Ground state of 8 particles with the Riesz repulsion 1/r² on a spherical cap

8 identical classical particles lie on the part z ≥ −1/2 of the sphere ρ² + z² = 1 (ρ is the distance from the z axis). Each of the 28 pairs adds v = 1/r², with r the straight-line distance. Enclose the lowest energy E₀ over all configurations.

Bounds, including the cost of any other n, are rounded outwards (lower ones down, upper ones up) after allowing for numerical error, which can move even a round value. Gaps come from the printed bounds.

The tangent in r² at r = 1.51 gives v ≥ 0.87715 − 0.19236r² (rounded outwards). All points lie in a ball of squared radius 1, so Σ_pairs r² ≤ 64, and E₀ ≥ 12.24. A regular 8-gon at ρ = 1 has the distances 0.765, 1.414, 1.848, 2. Unrounded, they give v = 1.70711, 0.500000, 0.292893, 0.250000, so E₀ ≤ 21.01.

The best of 600 numerical descents (point group C4v), with its particles grouped by place on the meridian, and with distances and energies from the unrounded positions:
particles | ρ | z | azimuths φ (°) | nearest r | Σv within
4 | 0.823 | 0.567 | 0 90 180 270 | 1.165 | 3.686575
4 | 0.866 | −0.5 | 45 135 225 315 | 1.225 | 3.333333
Pairs between rows add 7.369470. The total, verified and rounded up, gives E₀ ≤ 14.38938.

Let K(x, x′) = Σ_m K_m(s, s′) cos m(φ − φ′), s being the place on the meridian. If each K_m is a positive semidefinite form in a few functions of s, then Σ_ij K, with i = j included, is a sum of squares. Subtracting it and sharing the one-body terms among the pairs gives E₀ ≥ 28 min [v − 2K(x, x′) + W(x) + W(x′)] with W = −K(x, x)/7. With functions adapted to the trial configuration above, a semidefinite program picks K at sampled positions, and the minimum is then bounded rigorously on small cells that cover all positions. Its dual, the relaxed optimum, is a pair distribution that no configuration need have. The table gives its (uncertified) particle count and mean z in zones cut midway between the rows above. Gaps are relative to 8a|v′(a)| = 11.3, with a = 1.19 the median nearest distance.
functions for m = 0, 1, … | relaxed optimum | lower bound | gap | seconds
3 1 1 | 2.54 at 0.83, 5.46 at −0.45 | 12.19 | 19% | 5.8
4 2 1 1 | 3.38 at 0.64, 4.62 at −0.5 | 13.743 | 5.7% | 5.6
5 3 3 2 1 | 3.94 at 0.58, 4.06 at −0.5 | 14.38611 | 0.029% | 7.6
7 5 4 4 3 2 1 | 4 at 0.57, 4 at −0.5 | 14.38845 | 0.0082% | 8.0

A harmonic costs nothing on a thin ring where its own sum vanishes. On the trial's first row of 4, the unrounded angles give Σ_ij cos m(φ − φ′) = 0, 0, 0, 16, 0, 0 for m = 1 to 6. Most of the best kernel's gap of 0.00093 is lost in passing from sampled positions to whole cells.

The number n of particles with z > cos(23π/48) ≈ 0.065 is 4 in the trial and 4 in the best kernel's relaxed optimum. Once n is fixed, pairs with two, one or no particles there can have separate minima. For n = 4 a new kernel gives 6 × 0.52861971 + 16 × 0.51188053 + 6 × 0.50448388 ≥ 14.38871. One more kernel is made for n = 0 to 3 together and one for n = 5 to 8 together (26 s in all), and each n takes the best bound from any kernel, the earlier ones included:
n | E, at least
0 to 1 | 14.67720
2 | 14.58962
3 | 14.47436
4 | 14.38871
5 | 14.58345
6 | 14.89987
7 to 8 | 15.25799
Every ground state thus has n = 4, and any other n costs at least 0.084 more. In all, 14.38871 ≤ E₀ ≤ 14.38938, a gap of 0.0059% against the tangent's 19%.